The low levels of Li₃H₈¹⁶⁺ as a centred octagonal bipyramid

Nucleus 1 (charge 3) is at (0,0,0); nuclei 2–9 (charge 1) are at height z = 0, 2 from the z axis, at azimuths 0°, 45°, …, 315°; nucleus 10 (charge 3) is at (0,0,2); nucleus 11 (charge 3) is at (0,0,−2). They are held fixed. An electron in ℝ³, at distances r₁, …, r₁₁ from them, has H = −½Δ − 3/r₁ − 1/r₂ − … − 1/r₉ − 3/r₁₀ − 3/r₁₁ in atomic units. Which levels lie below −7.22, and in what order?

Bounds are rounded outwards (lower ones down, upper ones up). Gaps come from the printed bounds.

The point group D₈h makes the sites within {2–9} and {10,11} equivalent. Its 14 symmetry sectors are named here by a function that belongs to each, about the centroid, (s) being the invariant one and φ the azimuth; (x,y), (xy), (xz), (xyz), (cos 3φ) and (z cos 3φ) are 2-fold. The second level of (s) is called 2(s). One s orbital on each of the 11 sites spans 3×(s), (x,y), (z), (xy), (cos 3φ) and (cos 4φ), and the 33 p orbitals span 2×(s), 4×(x,y), 3×(z), 2×(xy), 2×(xz), (xyz), 2×(cos 3φ), (z cos 3φ), (cos 4φ), (sin 4φ), (z cos 4φ) and (sin 8φ).

The table gives the distances Rᵢⱼ and, from their unrounded values, the potential of the other charges Zⱼ and ⟨H⟩ (rounded up) in each nucleus's own 1s orbital.
site | to 1 | to 2–9 | to 10,11 | Σ Zⱼ/Rᵢⱼ | 1s energy
1 | – | 2 (×8) | 2 (×2) | 7.00 | −11.4
2 | 2 | 1.53 (×2), 2.83 (×2), 3.70 (×2), 4 | 2.83 (×2) | 6.43 | −6.64
10 | 2 | 2.83 (×8) | 4 | 5.08 | −9.57

By Birman–Schwinger, the levels below −(3.8)²/2 are as many as the eigenvalues above 3.8 of Σ ZᵢPᵢₙ/n, where Zᵢ is site i's charge and Pᵢₙ projects on its shell n of Sturmians (hydrogen orbitals with exponent 3.8) in the inner product of −½Δ + 7.22. Past shell N, replacing 1/n by 0 can only lower that count, and by 1/(N+1) only raise it. The larger count is finite once 17/(N+1) < 3.8, from N = 4 on. Interval arithmetic gives these numbers of levels in each sector, and of states in all:
N | (s) | (x,y) | (z) | others | states | time
2 | ≥0 | ≥0 | ≥0 | ≥0 | ≥0 | 30 ms
3 | ≥0 | ≥0 | ≥0 | ≥0 | ≥0 | 30 ms
4 | 0–9 | 0–6 | 0–7 | 0–10 | 0–46 | 0.1 s
6 | 1–4 | 0–1 | 1–2 | 0 | 2–8 | 0.2 s
8 | 3 | 1 | 1–2 | 0 | 6–7 | 0.3 s
12 | 3 | 1 | 2 | 0 | 7 | 2.0 s
So exactly 7 states, not counting spin, lie below −7.22.

Moving the exponent from 3.8 until a count changes encloses each level E.
level | N=4 (0.3 s) | N=8 (0.4 s) | N=15 (5.2 s) | functions | last gap/(−E)
1(s) | [−16.9, −7.2] | [−12.1, −10.9] | [−11.58, −11.40] | 600 | 2%
2(s) | [−16.9, −5.3] | [−10.9, −8.3] | [−9.81, −9.41] | 600 | 4%
3(s) | [−9.99, −4.19] | [−7.94, −7.26] | [−7.675, −7.587] | 600 | 1%
1(x,y) | [−9.55, −4.95] | [−7.936, −7.846] | [−7.9171, −7.9125] | 930 | 0.06%
1(z) | [−16.9, −5.7] | [−10.9, −8.6] | [−9.84, −9.46] | 524 | 4%
2(z) | [−9.78, −3.73] | [−7.85, −6.88] | [−7.64, −7.53] | 524 | 1%
Of 11 pairs of levels in different sectors, these columns order 0, 6 and 9. N = 15 proves 1(s) < (1(z), 2(s), overlapping) < 1(x,y) < (3(s), 2(z), overlapping).

The counts are also what Lehmann's method needs. If (H−λ)(H+7.22) is negative on the span of m independent trial functions of a sector, the top m of its counted levels lie above λ. With Ritz's upper bounds, even-tempered s, p, d and f Gaussians of that symmetry give
1(s) in [−11.50314, −11.50302], 2(s) in [−9.63572, −9.63556] and 3(s) in [−7.63620, −7.63584] (180 functions, 116 s);
1(z) in [−9.67546, −9.67531] and 2(z) in [−7.5990, −7.5966] (113 functions, 72 s).
Taking the better of each pair of bounds, 1(s) < 1(z) < 2(s) < 1(x,y) < 3(s) < 2(z).

The first excitation, to 1(z), costs between 1.82 and 1.83.

With all lengths times 0.5, N = 15 gives 1(s) in [−18.510, −18.474], 1(z) in [−15.094, −15.024], 2(s) in [−13.85, −13.72], 1(x,y) in [−13.3775, −13.3739], 3(s) in [−11.792, −11.756] and 2(z) in [−9.798, −9.716]. So these levels have the same order at both sizes.